CH₃ torsion in the methylperoxy radical: the A–E splitting

The CH₃ group of the methylperoxy radical (SMILES CO[O]) turns about its C–O bond. In cm⁻¹, on 2π-periodic functions,

H = −7.08 d²/dφ² + V, V = 266(1 − cos 3φ)/2 + 2(1 − cos 6φ)/2.

V was fitted to B3LYP/def2-TZVPP energies along a relaxed scan, and F = 7.08 comes from the reduced moment of inertia; the rounded numbers define H.

H mixes the waves exp(imφ) only within a class of m modulo 3. Let E_A and E_E be the lowest levels for m ≡ 0 and m ≡ 1, and bound δ = E_E − E_A. All claims are about this model, not about experiment.

Bounds, including derived ones, are rounded outwards (lower ones down, upper ones up). Widths, ratios and the difference of two Ritz values come from the printed numbers.

With c = cos 3φ, V = 135 − 133c − 2c² ≥ 0. The positive function exp(bc) has local energy Hψ/ψ = V + 63.72(bc − b²(1 − c²)). At b = 0.9 that is 83.3868 − 75.652c + 49.6132c², least at c = 0.762, so by Barta's inequality both levels are at least 54.54.

In plane waves the diagonal is 7.08m² + 134, and m is coupled to m ± 3 by −66.5 and to m ± 6 by −0.5. For E_E keep the 3 waves m = −2, 1, 4, whose diagonal entries are 162.32, 141.08, 247.28. The lowest eigenvector of this block is about (0.555, 0.779, 0.292), and gives E_E ≤ 68.8.

Since V ≥ 0 and E_E ≤ 68.8, on the omitted waves H − E_E is at least the diagonal matrix 7.08m² − 68.8, which is 108.2 at m = −5, 278.12 at m = 7, 384.32 at m = −8 and 639.2 at m = 10, and larger beyond. Eliminating them (a Schur complement) therefore takes at most Σₘ H_am H_mb/(7.08m² − 68.8) from the block, as a matrix in a and b. The corners lose 66.5²/108.2 + 0.5²/384.32 = 40.872 at m = −2 and 66.5²/278.12 + 0.5²/639.2 = 15.901 at m = 4; the off-diagonal entries beside them lose 0.307 and 0.120, and the diagonal loses 0.00321 at m = 1. With 51.8 subtracted from its diagonal, the lowered block has the positive pivots 69.65, 25.19, 0.87. So E_E ≥ 51.8.

Keeping more waves of least |m| in each class gives:

waves | E_A | E_E | δ | width/final δ | time
1 | ≤ 134.0 | ≤ 141.1 | no bound | – | 2 ms
3 | [57.50, 66.40] | [51.8, 68.8] | [−15, 12] | 120 | 9 ms
5 | [61.29, 61.45] | [61.45, 61.80] | [0.00, 0.51] | 2.3 | 20 ms
7 | [61.32487, 61.32587] | [61.5431, 61.5462] | [0.2172, 0.2214] | 0.019 | 30 ms
9 | [61.3249979, 61.3250009] | [61.543545, 61.543557] | [0.218544, 0.218560] | 7.3×10⁻⁵ | 100 ms

With 1 wave the omitted floor, 63.72 at |m| = 3, is not above the rounded upper bound 134, so E_A has no Schur bound. Barta's bound misses E_A by 6.8, or 31 times δ, and the Schur bound overtakes it with 3 waves. The two levels' brackets separate with 7 waves. The difference of two Ritz values is no bound: with 3 waves it is 2.4. For the methylperoxy radical the splitting is 6.5517 to 6.5523 GHz, 0.0309 of the free rotor's value 7.08 cm⁻¹.

Changing one thing at a time:

change | waves | E_A | δ | lower end/0.218544
CD₃ (F = 4.44) | 11 | [49.464, 49.465] | [0.02322, 0.02323] | 0.106
CT₃ (F = 3.52) | 13 | [44.342, 44.343] | [0.006191, 0.006192] | 0.0283
cos 6φ term dropped | 9 | [60.656, 60.657] | [0.221648, 0.221658] | 1.01
coefficient 266 lowered to 230 | 9 | [56.674, 56.675] | [0.3432, 0.3433] | 1.57
coefficient 266 raised to 310 | 11 | [66.560, 66.561] | [0.1294, 0.1295] | 0.592

Without the term in cos 6φ H is Mathieu's operator with q = 266/63.72 ≈ 4.17451. The deep-well formula 382.32·√(2/π)·q^(3/4)·exp(−4√q) gives 0.2515, which is 1.13 times the certified 0.221648.

Gaps and ratios use the printed bounds unless stated. Intermediate decimals and uncertified values are each rounded from full precision. The final splitting is the row with 9 waves.